Order of two Bloch levels at k = (0, 0, 1) in a face-centred orthorhombic lattice with space group Fmm2

A particle in the infinite continuum has H = −∇² + V, with

V = −6 C₁ + 4 C₂
C₁ = cos x cos y sin z
C₂ = cos 2x sin 2z

The coordinates are the phases bᵢ·r of the conventional cell's reciprocal basis, so ∇² = ∂x² + 1.5∂y² + 2∂z², with energies in units of ħ²b₁²/2m. Reciprocal vectors G = (h, j, l) have integer entries that are all even or all odd, and |G|² = h² + 1.5j² + 2l².

At Bloch vector k = (0, 0, 1), sector A is even under (x, y, z) → (−x, y, z), and odd under (x, −y, z). Sector B is even under (x, −y, z), and odd under (−x, y, z). Bound their lowest levels, E_A and E_B, and Δ = E_B − E_A.

Bounds are rounded outwards (lower ones down, upper ones up). Percentages and bounds on Δ come from the printed numbers.

Term by term V ≥ −(6×1 + 4×1) = −10, and subdividing the cell proves V ≥ v = −8.69.

Sector A has symmetrized waves of kinetic energy 2.5, 8, 8, …, of which ten are needed.

function | kinetic energy t | mean square
f₁ = cos x sin y | 2.5 | 1/4
f₂ = sin 2y sin z | 8 | 1/4
f₃ = cos x sin y sin 2z | 10.5 | 1/8
f₄ = cos x sin y cos 2z | 10.5 | 1/8
f₅ = cos 2x sin 2y sin z | 12 | 1/8
f₆ = cos 2x sin 2y cos z | 12 | 1/8
f₇ = cos x sin 3y | 14.5 | 1/4
f₈ = cos 3x sin y sin 2z | 18.5 | 1/8
f₉ = cos x sin 3y cos 2z | 22.5 | 1/8
f₁₀ = cos 2x sin 2y cos 3z | 28 | 1/8

C₁f₁ = (1/4) f₂ + (1/4) f₅
C₂f₁ = (1/2) f₃ + (1/2) f₈
Vf₁ = −1.5 f₂ + 2 f₃ − 1.5 f₅ + 2 f₈
C₁f₂ = (1/4) f₁ − (1/4) f₄ + (1/4) f₇ − (1/4) f₉
C₂f₂ = (1/2) f₆ − (1/2) f₁₀
Vf₂ = −1.5 f₁ + 1.5 f₄ + 2 f₆ − 1.5 f₇ + 1.5 f₉ − 2 f₁₀

So f₁ has energy θ = 2.5, and squared couplings (after normalization) w₂ = 1.5² = 2.25, w₃ = 2²/2 = 2, w₅ = 1.5²/2 = 1.125 and w₈ = 2²/2 = 2. Orthogonal to f₁ and f₂, H ≥ t + v ≥ 8 − 8.69 = −0.69. So E = −0.7 is a lower bound if the Schur complement of H − E on f₁ and f₂ is nonnegative. Each other function lowers that by at most the product of its couplings over t + v − E, which leaves 1/4 × [[a, b], [b, c]], with
a = 3.2 − 2/2.51 − 1.125/4.01 − 2/10.51 ≥ 1.932
c = 8.7 − 1.125/2.51 − 2/4.01 − 2.25/6.51 − 1.125/14.51 − 2/20.01 ≥ 7.229
b = −1.5
As a > 0 and ac ≥ b², E_A ≥ −0.7. From above, f₁ + u f₂ has energy (2.5 − 3 u + 8 u²)/(1 + u²), and u = 0.25 gives E_A ≤ 2.12.

Sector B starts at t = 2.5, 6, 6, …, of which ten are needed.

function | t | mean square
g₁ = sin x cos y | 2.5 | 1/4
g₂ = sin 2x sin z | 6 | 1/4
g₃ = sin 3x cos y | 10.5 | 1/4
g₄ = sin x cos y sin 2z | 10.5 | 1/8
g₅ = sin x cos y cos 2z | 10.5 | 1/8
g₆ = sin 2x cos 2y sin z | 12 | 1/8
g₇ = sin 4x cos z | 18 | 1/4
g₈ = sin 3x cos y sin 2z | 18.5 | 1/8
g₉ = sin 3x cos y cos 2z | 18.5 | 1/8
g₁₀ = sin 4x cos 3z | 34 | 1/4

C₁g₁ = (1/4) g₂ + (1/4) g₆
C₂g₁ = −(1/2) g₄ + (1/2) g₈
Vg₁ = −1.5 g₂ − 2 g₄ − 1.5 g₆ + 2 g₈
C₁g₂ = (1/4) g₁ + (1/4) g₃ − (1/4) g₅ − (1/4) g₉
C₂g₂ = (1/4) g₇ − (1/4) g₁₀
Vg₂ = −1.5 g₁ − 1.5 g₃ + 1.5 g₅ + g₇ + 1.5 g₉ − g₁₀

Here θ = 2.5, and w₂ = 1.5² = 2.25, w₄ = 2²/2 = 2, w₆ = 1.5²/2 = 1.125 and w₈ = 2²/2 = 2. Keeping g₁ and g₂, with E = −2.7 below 6 − 8.69:
a = 5.2 − 2/4.51 − 1.125/6.01 − 2/12.51 ≥ 4.409
c = 8.7 − 3.375/4.51 − 1/12.01 − 1.125/12.51 − 1/28.01 ≥ 7.742
b = −1.5
As a > 0 and ac ≥ b², E_B ≥ −2.7. From above, g₁ + u g₂ has energy (2.5 − 3 u + 6 u²)/(1 + u²), and u = 0.37 gives E_B ≤ 1.95.

So far −4.82 ≤ Δ ≤ 2.65, which leaves the order open. Now let P project on a sector's n functions of least kinetic energy, listed above or not. Ritz's upper bound ignores the rest. Schur's lower bound keeps the couplings to them, but lowers V to −8.69 among them. Aronszajn's lowers W = V + 8.69 ≥ 0 to WP(PWP)⁻¹PW, and also bounds the second level, which Temple's inequality needs.

sector | n | Ritz (upper) | Schur | Aronszajn | Temple | (upper − best lower)/splitting | time
A | 1 | 2.50 | −1.46 | −1.13 | no bound | 3697% | 4 ms
A | 3 | 2.12 | 0.10 | 0.44 | no bound | 1711% | 4 ms
A | 8 | 1.74 | 1.41 | 1.43 | 0.97 | 316% | 4 ms
A | 18 | 1.589 | 1.563 | 1.564 | 1.495 | 25% | 5 ms
A | 41 | 1.57126 | 1.57086 | 1.57087 | 1.56802 | 0.40% | 8 ms
A | 93 | 1.5709251 | 1.5709197 | 1.5709197 | 1.5708555 | 0.0055% | 18 ms
A | 205 | 1.57092028 | 1.57092026 | 1.57092026 | 1.57092019 | 2.0×10⁻⁵% | 68 ms
B | 1 | 2.50 | −3.15 | −2.87 | no bound | 5469% | 4 ms
B | 3 | 1.95 | 0.08 | 0.33 | no bound | 1650% | 3 ms
B | 8 | 1.61 | 1.35 | 1.36 | 0.97 | 255% | 3 ms
B | 18 | 1.485 | 1.468 | 1.469 | 1.391 | 16% | 5 ms
B | 41 | 1.47350 | 1.47253 | 1.47254 | 1.46456 | 0.98% | 7 ms
B | 91 | 1.4727298 | 1.4727229 | 1.4727229 | 1.4726020 | 0.0070% | 19 ms
B | 206 | 1.47272366 | 1.47272362 | 1.47272362 | 1.47272286 | 4.1×10⁻⁵% | 72 ms

Hence −0.09819666 ≤ Δ ≤ −0.09819660, and B is lower. Among all the levels at this k (uncertified), E_A is band 4 and E_B is band 3.

First-order perturbation theory gives Δ = 0, missing the splitting. Second order gives 2.5 − 2.25/5.5 − 2/8 − 1.125/9.5 − 2/16 ≈ 1.597 for A, which is provably too high, by about 27% of |Δ|. For B it gives 2.5 − 2.25/3.5 − 2/8 − 1.125/9.5 − 2/16 ≈ 1.364, which is provably too low, by about 111% of |Δ|.

Against E_A ≈ 1.571, at n = 8 the Ritz value, 1.735, is 0.164 too high and the Schur bound, 1.410, is 0.161 too low. The omitted part of the state has mean kinetic energy 19 and mean potential −1.2 (uncertified), where the bound assumes −8.69. Giving every omitted function the least of their kinetic energies, 14.5, makes the Schur bound 1.122, which multiplies its error by 2.8. Using the floor −10 instead makes the Schur bound 1.339, which multiplies its error by 1.4.